A stack of four layers of electrons and holes

Fermions with the Coulomb interaction fill parallel planes, each with density 1/(πr_s²) and a neutralizing background in that plane, with no tunnelling. In Hartree units, we bound the ground-state energy per particle, ε, for d = 0.5, 1.5 and 2.

Layer | Height z | Charge | r_s | Flavours | Principal masses
1 | 0 | −1 | 1 | 2 | 2, 10
2 | d | −1 | 1.5 | 2 | 5, 10
3 | 2d | 1 | 1 | 4 | 5
4 | 3d | −1 | 0.8 | 2 | 0.5, 2.5

Bounds on ε are rounded outwards (lower ones down, upper ones up). Gaps and the trial's gain come from the printed numbers.

A layer with ν flavours has kinetic energy at least t = 1/(ν m r_s²), and its Fermi sea has the exchange energy −8/(3π√ν r_s), with m the masses' geometric mean and exchange reduced by the ellipse. From above, each layer is independently a sea, a polarized sea or a crystal (a polarized determinant of Gaussians on a triangular lattice). Let x be its share of the particles.

Layer | Share x | t | Exchange | Best state | Kinetic | Potential
1 | 144/577 | 0.1118 | −0.577 | polarized | 0.2236 | −0.8157
2 | 64/577 | 0.0314 | −0.397 | crystal | 0.1154 | −0.6495
3 | 144/577 | 0.0500 | −0.424 | crystal | 0.2519 | −0.9167
4 | 225/577 | 0.6988 | −0.721 | sea | 0.6988 | −0.7210
So Σxt = 0.3164 and ε ≤ −0.381.

From below (Onsager, Lieb–Narnhofer), smear each charge of layer i, and its background, over a ball of radius Rᵢ, and let zᵢⱼ be the layers' distances. By Newton's theorem that can only lower repulsion, and leaves attraction alone if Rᵢ + Rⱼ ≤ zᵢⱼ. The smeared energy is positive, once the self-energies 3x/(5R) are added. A sheet's potential is −2πn|z|, so unsmearing the backgrounds costs xᵢ⟨|zᵢⱼ + h − h′| − zᵢⱼ⟩/r_s,j² for each ordered pair of layers, h and h′ being heights in their balls. Within a layer that's 18xR/(35r_s²). For hollow shells 3/5 and 18/35 become 1/2 and 2/3.

d = 0.5 | 1 | 2 | 3 | 4
R | 0.79 | 0.29 | 0.21 | 0.29
R/r_s | 0.79 | 0.19 | 0.21 | 0.36
self-energy | 0.1895 | 0.2295 | 0.7130 | 0.8068
own background | 0.1014 | 0.0074 | 0.0270 | 0.0909
Opposite charges about touch for 1–3 (0.79 + 0.21 ≤ 1), 2–3 (0.29 + 0.21 ≤ 0.5) and 3–4 (0.21 + 0.29 ≤ 0.5). The overlap 1–2 (0.79 + 0.29 > 0.5) costs 0.0060. So ε ≥ 0.3164 − 1.9388 − 0.2267 − 0.0060, which certifies −1.856.

d = 1.5 | 1 | 2 | 3 | 4
R | 1.08 | 0.78 | 0.72 | 0.78
R/r_s | 1.1 | 0.52 | 0.72 | 0.98
self-energy | 0.1386 | 0.0853 | 0.2080 | 0.3000
own background | 0.1386 | 0.0198 | 0.0924 | 0.2444
Opposite charges about touch for 2–3 (0.78 + 0.72 ≤ 1.5) and 3–4 (0.72 + 0.78 ≤ 1.5). The overlap 1–2 costs less than 0.0001. So ε ≥ 0.3164 − 0.7319 − 0.4952 − 0.0001, which certifies −0.911.

d = 2 | 1 | 2 | 3 | 4
R | 1.08 | 1.04 | 0.96 | 0.86
R/r_s | 1.1 | 0.69 | 0.96 | 1.1
self-energy | 0.1386 | 0.0640 | 0.1560 | 0.2721
own background | 0.1386 | 0.0264 | 0.1232 | 0.2695
Opposite charges about touch for 2–3 (1.04 + 0.96 ≤ 2). The overlap 1–2 costs less than 0.0001. So ε ≥ 0.3164 − 0.6307 − 0.5577 − 0.0001, which certifies −0.873.

ε ≥ | d = 0.5 | d = 1.5 | d = 2
equal shells | −1.877 (R = 0.25) | −0.930 (R = 0.75) | −0.927 (R = 0.8)
unequal shells | −1.609 | −0.925 | −0.909
unequal balls | −1.856 | −0.911 | −0.873
best gap/0.697, the trial's gain over Σxt | 176% | 76% | 71%